Weighted cluster bounds for the t–J model on a chain with triangles, pentagons and four sites per cell at n = 3/4

Spin-½ electrons move on an infinite one-dimensional lattice with sites A, B, C and D in each cell, and the operators c are projected so that no site is doubly occupied. Each cell's bonds, with the far end's cell offset in brackets, are of five types:
  α: A–C
  β: B–C
  γ: B–D, D–B(1)
  δ: C–C(1)
  ζ: D–D(1)
Coordination numbers are 1 for A, 3 for B, and 4 for C and D.

  H = Σ_bonds [−t T_ij + J(S_i·S_j − (1/4) n_i n_j)],

with T_ij = Σ_σ (c†_iσ c_jσ + h.c.), n_i = n_i↑ + n_i↓ and S_i the spin at i. Here t = 1 and J = 0.4. There are n = 3/4 electrons per site, or 3 per cell, and e is the ground-state energy per site. How well do clusters of 2 to 10 sites bound e from below?

Bounds are rounded outwards (lower ones down, upper ones up), and levels are rounded down unless marked “about”. Unless stated otherwise, gaps and percentages come from the printed numbers.

Single bonds. Sharing each site's terms equally among its bonds writes H − μ Σ n_i, with μ = 2, as a sum of two-site operators h.
  α, 1 per cell (1 = A, 2 = C): h = −T_12 + 0.4 S_1·S_2 − 0.1 n_1 n_2 − 2 n_1 − 0.5 n_2. With N = 0 to 2 electrons the lowest levels are 0, −2.5 and −2.9.
  β, 1 per cell (1 = B, 2 = C): h = −T_12 + 0.4 S_1·S_2 − 0.1 n_1 n_2 − (2/3) n_1 − 0.5 n_2. The levels are 0, −7/12 − (1/12)√145 ≥ −1.5868 and −47/30.
  γ, 2 per cell (1 = B, 2 = D): the same h as β.
  δ, 1 per cell (1 = C, 2 = C): h = −T_12 + 0.4 S_1·S_2 − 0.1 n_1 n_2 − 0.5(n_1 + n_2). The levels are 0, −1.5 and −1.4.
  ζ, 1 per cell (1 = D, 2 = D): the same h as δ.
A cell has ⟨Σ n_i⟩ = 3, so e ≥ [−2.9 − 1.5868 + 2 × (−1.5868) − 1.5 − 1.5 + 2 × 3]/4 = −1.1651.

Upper bounds come from trial states. Uncorrelated sites, filled at random, have energy −27/320. A Fermi sea with one fixed spin direction on each site in a doubled cell (a net spin of 0.25 per site, densities that differ by up to 0.29 on equivalent sites) gives e ≤ −0.5484. Matrix-product states of bond dimension 16, 40 and 100 give e ≤ −0.7316, −0.7482 and −0.7534. A gap is the distance from a lower bound to −0.7534, relative to the energy −27/320 + 0.7534 ≈ 0.6690 gained over the uncorrelated sites.

Anderson's clusters. Averaging a ground state over the lattice's symmetries keeps its energy and gives equivalent terms equal means. So if a cluster operator h has the same total coefficient, for each type of term, as one cell of H − μ Σ n_i, then 4e − 3μ = ⟨h⟩, which is at least the lowest level λ of h over all sectors of particle number and Sᶻ. Each bound has its own best μ, and a cluster's means refer to a mixture of the lowest states of h with the right density. Several clusters (I, II, …) may share h, and then their λ add. In equal sharing, each of them counts once for every symmetric copy that it has per cell. The table gives the lower bound on e when each total is shared equally, and when the shares are optimized. Sites are named by position, so B1 is site B of cell 1.
row | sites | shape | bonds | largest sector | equal weights | optimized | gap | seconds
(a) | D0 B1 D1; A0 B0 C0; A0 C0 C1 | triangle; path; path | 2γ 1ζ; 1α 1β; 1α 1δ | 6 | −1.0969 | −1.0834 | 49% | 0.1
(b) | D0 B1 C1 D1; A0 B0 C0 C1 | triangle, one dangling site; star | 1β 2γ 1ζ; 1α 1β 1δ | 12 | −1.0599 | −0.9769 | 33% | 0.2
(c) | D0 B1 C1 D1; A0 C0 A1 C1 | triangle, one dangling site; path | 1β 2γ 1ζ; 2α 1δ | 12 | −1.0138 | −0.9812 | 34% | 0.1
(d) | D0 A1 B1 C1 D1; B0 C0 D0 B1 C1 | triangle, two dangling sites; 5-ring | 1α 1β 2γ 1ζ; 2β 2γ 1δ | 30 | −0.9942 | −0.9583 | 31% | 0.2
(e) | D0 A1 B1 C1 D1; C0 A1 B1 C1 C2 | triangle, two dangling sites; star | 1α 1β 2γ 1ζ; 1α 1β 2δ | 30 | −1.0032 | −0.9450 | 29% | 0.2
(f) | C0 D0 A1 B1 C1 D1 | triangle, three dangling sites | 1α 1β 2γ 1δ 1ζ | 90 | −0.9626 | −0.9612 | 31% | <0.1
(g) | B0 C0 D0 A1 B1 C1 D1 | triangle, 5-ring, one dangling site | 1α 2β 3γ 1δ 1ζ | 210 | −0.9288 | −0.8940 | 21% | 0.3
(h) | C0 D0 A1 B1 C1 D1 C2 | triangle, four dangling sites | 1α 1β 2γ 2δ 1ζ | 210 | −0.9535 | −0.9354 | 27% | 0.2
(i) | D0 A1 B1 C1 D1 B2 C2 D2 | two triangles, 5-ring, one dangling site | 1α 2β 4γ 1δ 2ζ | 560 | −0.8952 | −0.8468 | 14% | 0.7
(j) | D0 A1 B1 C1 D1 A2 B2 C2 D2 | two triangles, 5-ring, two dangling sites | 2α 2β 4γ 1δ 2ζ | 1680 | −0.8653 | −0.8290 | 11% | 0.9
(k) | C0 D0 A1 B1 C1 D1 B2 C2 D2 | two triangles, 5-ring, two dangling sites | 1α 2β 4γ 2δ 2ζ | 1680 | −0.8618 | −0.8073 | 8.1% | 5
(l) | B0 C0 D0 A1 B1 C1 D1 B2 C2 D2 | two triangles, two 5-rings, one dangling site | 1α 3β 5γ 2δ 2ζ | 4200 | −0.8456 | −0.8016 | 7.2% | 19
(m) | C0 D0 A1 B1 C1 D1 A2 B2 C2 D2 | two triangles, 5-ring, three dangling sites | 2α 2β 4γ 2δ 2ζ | 4200 | −0.8447 | −0.8013 | 7.2% | 19
Optimized, (j) with 9 sites beats every equal-weight row. At equal size, optimized (m) beats (l) despite having fewer bonds.

Number the sites as listed, from 1. Row (a) has bonds γ 12 23, ζ 13 in I, α 13, β 23 in II and α 12, δ 23 in III. Its optimized weights, at μ = 2.18, round to
  h on I = −2(T_12 + T_23)/2 − T_13 + 0.8(S_1·S_2 + S_2·S_3)/2 + 0.4 S_1·S_3 − 0.2(n_1 n_2 + n_2 n_3)/2 − 0.1 n_1 n_3 − 1.43 n_2 − 2.18(n_1 + n_3)/2.
  h on II = −0.35 T_13 − T_23 + 0.21 S_1·S_3 + 0.4 S_2·S_3 − 0.07 n_1 n_3 − 0.1 n_2 n_3 − 0.71 n_1 − 0.75 n_2 − 0.63 n_3.
  h on III = −0.65 T_12 − T_23 + 0.19 S_1·S_2 + 0.4 S_2·S_3 − 0.03 n_1 n_2 − 0.1 n_2 n_3 − 1.47 n_1 − 0.83 n_2 − 0.72 n_3.
With 0, 1, 2, … electrons the lowest levels are about 0.00, −3.21, −4.815, −4.21 on I; 0.00, −1.75, −2.590, −2.586 on II; 0.00, −2.15, −3.470, −3.471 on III. The proved minima give e ≥ [−4.8149 − 2.5897 − 3.4708 + 2.18 × 3]/4 ≥ −1.0839. A separate certificate, not shown, has less rounded coefficients, and its own minima over all particle numbers give −1.0834.

Row (b) has bonds β 23, γ 12 24, ζ 14 in I and α 13, β 23, δ 34 in II. Its optimized weights, at μ = 1.7, round to
  h on I = −0.66 T_23 − 2(T_12 + T_24)/2 − T_14 + 0.38 S_2·S_3 + 0.8(S_1·S_2 + S_2·S_4)/2 + 0.4 S_1·S_4 + 0.47 n_2 n_3 − 0.2(n_1 n_2 + n_2 n_4)/2 − 0.1 n_1 n_4 − 2.07 n_2 − 0.36 n_3 − 1.7(n_1 + n_4)/2.
  h on II = −T_13 − 0.34 T_23 − T_34 + 0.4 S_1·S_3 + 0.02 S_2·S_3 + 0.4 S_3·S_4 − 0.1 n_1 n_3 − 0.57 n_2 n_3 − 0.1 n_3 n_4 − 1.7 n_1 + 0.37 n_2 − 0.57 n_3 − 0.77 n_4.
The levels are about 0.00, −3.46, −5.165, −5.162, −4.55 on I; 0.00, −2.48, −3.848, −3.844, −3.842 on II. The proved minima give e ≥ [−5.1646 − 3.8477 + 1.7 × 3]/4 ≥ −0.9781. A separate certificate with less rounded coefficients gives −0.9769.

Row (f) has bonds α 35, β 45, γ 24 46, δ 15, ζ 26. Its optimized weights, at μ = 1.68, round to
  h = −T_35 − T_45 − 2(T_24 + T_46)/2 − T_15 − T_26 + 0.4 S_3·S_5 + 0.4 S_4·S_5 + 0.8(S_2·S_4 + S_4·S_6)/2 + 0.4 S_1·S_5 + 0.4 S_2·S_6 − 0.1 n_3 n_5 − 0.1 n_4 n_5 − 0.2(n_2 n_4 + n_4 n_6)/2 − 0.1 n_1 n_5 − 0.1 n_2 n_6 − 1.68 n_3 − 1.68 n_4 − 0.7 n_1 − 0.98 n_5 − 1.68(n_2 + n_6)/2.
The levels are about 0.00, −3.50, −6.10, −7.66, −8.884, −8.886, −8.12. The proved minimum gives e ≥ [−8.8858 + 1.68 × 3]/4 ≥ −0.9615. A separate certificate with less rounded coefficients gives −0.9612.

Row (j) has bonds α 24 68, β 34 78, γ 13 35 57 79, δ 48, ζ 15 59. In its certificate, at μ = 0.92, h is the sum over rows of the coefficient times the average of the operators.
operators | equal share | mean at equal shares (uncertified) | optimized coefficient, rounded
T_ij on γ bonds, total −2:
  T_13, T_79 | 1/2 | 0.44 | −0.49
  T_35, T_57 | 1/2 | 0.46 | −1.51
S_i·S_j on γ bonds, total 0.8:
  S_1·S_3, S_7·S_9 | 1/2 | −0.38 | −0.23
  S_3·S_5, S_5·S_7 | 1/2 | −0.11 | 1.03
n_i n_j on γ bonds, total −0.2:
  n_1 n_3, n_7 n_9 | 1/2 | 0.53 | −0.19
  n_3 n_5, n_5 n_7 | 1/2 | 0.43 | −0.01
n_i on D, total −0.92:
  n_1, n_9 | 2/3 | 0.75 | −0.3
  n_5 | 1/3 | 0.63 | −0.62
The terms that leave no choice add −(T_24 + T_68)/2 − (T_34 + T_78)/2 − T_48 − (T_15 + T_59)/2 + 0.4(S_2·S_4 + S_6·S_8)/2 − 0.1(n_2 n_4 + n_6 n_8)/2 + 0.4(S_3·S_4 + S_7·S_8)/2 − 0.1(n_3 n_4 + n_7 n_8)/2 + 0.4 S_4·S_8 − 0.1 n_4 n_8 + 0.4(S_1·S_5 + S_5·S_9)/2 − 0.1(n_1 n_5 + n_5 n_9)/2 − 0.92(n_2 + n_6)/2 − 0.92(n_3 + n_7)/2 − 0.92(n_4 + n_8)/2.
The levels are about 0.00, −2.10, −3.83, −4.74, −5.46, −5.83, −6.075, −6.076, −5.83, −5.33. The proved minimum gives e ≥ [−6.0761 + 0.92 × 3]/4 ≥ −0.8291. A separate certificate with less rounded coefficients gives −0.8290. Equal weights let ⟨S_3·S_5⟩ exceed ⟨S_1·S_3⟩ by 0.27, and the optimum brings both to about −0.17.

Reweighting (j) gains 0.0363, or 32% of its gap at equal weights. By the unrounded bounds of separate runs, reweighting only S_i·S_j gives 74% of that gain, only n_i gives 12%, only n_i n_j gives 9% and only T_ij gives under 1%. Reweighting all but S_i·S_j gives 23%, all but n_i gives 99%, all but n_i n_j gives over 99% and all but T_ij gives 87%.

The gap 0.0756 of (j) splits among the terms of H by the difference of their uncertified means:
term | coefficient per site | mean in the bound | in the best trial state | part of the gap
T_ij on α bonds | −0.25 | 0.346 | 0.338 | 0.002
T_ij on β bonds | −0.25 | 0.387 | 0.424 | −0.009
T_ij on δ bonds | −0.25 | 0.638 | 0.353 | 0.071
T_ij on ζ bonds | −0.25 | 0.470 | 0.406 | 0.016
S_i·S_j on α bonds | 0.1 | −0.324 | −0.376 | −0.005
S_i·S_j on β bonds | 0.1 | −0.016 | −0.049 | −0.003
S_i·S_j on γ bonds | 0.2 | −0.170 | −0.147 | 0.005
n_i n_j on γ bonds | −0.05 | 0.475 | 0.448 | 0.001
S_i·S_j on δ bonds | 0.1 | −0.065 | −0.042 | 0.002
n_i n_j on δ bonds | −0.025 | 0.326 | 0.470 | −0.004
Five smaller terms, not listed, make up −0.0004.

Result: −0.8013 ≤ e ≤ −0.7534, a gap of 7.2%. The lower bound comes from row (m), by a separate certificate that is not shown. The best mean-field energy found, −0.5484, is too high by 0.2050 to 0.2529.